Diffusion coefficient of a generalized exclusion process with up to 3 particles a site

Each site of an infinite chain holds 0 to 3 particles. Strings of adjacent sites change at these rates:
10 ⇌ 01: 1 both ways
11 ⇌ 02: 3 both ways
12 ⇌ 03: 8 forward, 4 back
20 ⇌ 11: 3 both ways
21 ⇌ 12: 2 both ways
22 ⇌ 13: 2 forward, 1 back
30 ⇌ 21: 4 forward, 8 back
31 ⇌ 22: 1 forward, 2 back
32 ⇌ 23: 1 both ways
In equilibrium the sites are independent, and 0, 1, 2, 3 have probabilities 27/41, 9/41, 3/41, 2/41. Particles are conserved, so there is no gap: if nothing else is conserved, hydrodynamics predicts that a wave of small wave number k relaxes at the rate Dk². Bound the Green–Kubo coefficient D.

Bounds are rounded outwards (lower ones down, upper ones up). Percentages come from the printed bounds, and the one after “at least” is rounded down.

The density is 21/41, and the particle number's variance per site is χ = 1158/1681. By the Varadhan–Spohn formula, Dχ is the infimum of ΣPc(d + δG)². The sum is over the forward moves, of probability P, rate c and particle displacement d, and δG is the change in any weighted count G of local patterns. G = 0 gives Dχ ≤ (243/1681) + (81/1681)(3) + (27/1681)(8) + (81/1681)(3) + (27/1681)(2) + (9/1681)(2) + (54/1681)(4) + (18/1681) + (6/1681) = 1257/1681, so D ≤ 419/386.

Upper bounds. Let N count a pattern, with * for any site. Scaling one count optimally removes b²/A, where b = ΣPc·d·δG and A = ΣPc·δG². For G = N(12) − N(21), the flux Pc, in units of 1/2825761, splits by (d, δG) as (1, −1): 760752, (1, 0): 1144392, (1, 1): 159786, (1, 2): 48087. The distinct gains from a pattern of up to 2 sites that contains no 0, alone or less its mirror image:
G | b | A | D ≤
N(12) | −0.08932 | 0.2587 | 1.041
N(13) | −648/68921 | 0.06904 | 1.084
N(23) | −324/68921 | 0.02920 | 1.085
N(12) − N(21) | −0.17864 | 0.39384 | 0.9679
N(13) − N(31) | −0.01880 | 0.1264 | 1.082
N(23) − N(32) | −648/68921 | 0.06390 | 1.084
Together, N(12) − N(21) and N(13) − N(31) have A = [[1112886/2825761,−85968/2825761], [−85968/2825761,357156/2825761]] and b = (−0.1786, −0.01880). The weights −A⁻¹b = (0.474, 0.263) remove b·A⁻¹b, and give D ≤ 0.9555.

Lower bounds. Take other reversible rates a, of either sign, on the same moves, such that forward minus backward rates in a window equal h(window less its last site) − h(window less its first). Then ΣPa·δG = 0 for every G, and Cauchy–Schwarz gives Dχ ≥ (ΣPad)²/Σ(Pa²/c).
With each rule padded to 2 sites, take a = 3 for 10→01, 6 for 11→02, 10 for 12→03, 6 for 20→11, 13 for 21→12, 4 for 22→13, 5 for 30→21, 2 for 31→22, −1 for 32→23. Then h = 3[1] + 6[2] + 5[3], where brackets test a pattern. So Dχ ≥ (2658/1681)²/(4.3055), and D ≥ 0.8429.

Optimizing over all patterns, or all such rates, within a window:
sites | independent choices of a | D ≥ | D ≤ | seconds
2 | 3 | 0.8431 | 0.9553 | 0.01
3 | 3 | 0.8431 | 0.9513 | 0.05
4 | 24 | 0.9439 | 0.9506 | 1
5 | 78 | 0.9451 | – | 2

So 0.9451 ≤ D ≤ 0.9506, a width of 0.58% of the upper bound. The uncorrelated estimate G = 0 is too high by at least 14%. With the same rates at other densities (a on 4 sites, G on 3):
density | bound from G = 0 | D ≥ | D ≤
789/20441 | 1.062 | 1.052 | 1.053
105/821 | 1.121 | 1.067 | 1.068
9/5 | 0.9118 | 0.7891 | 0.8054
183/67 | 0.8025 | 0.7321 | 0.7351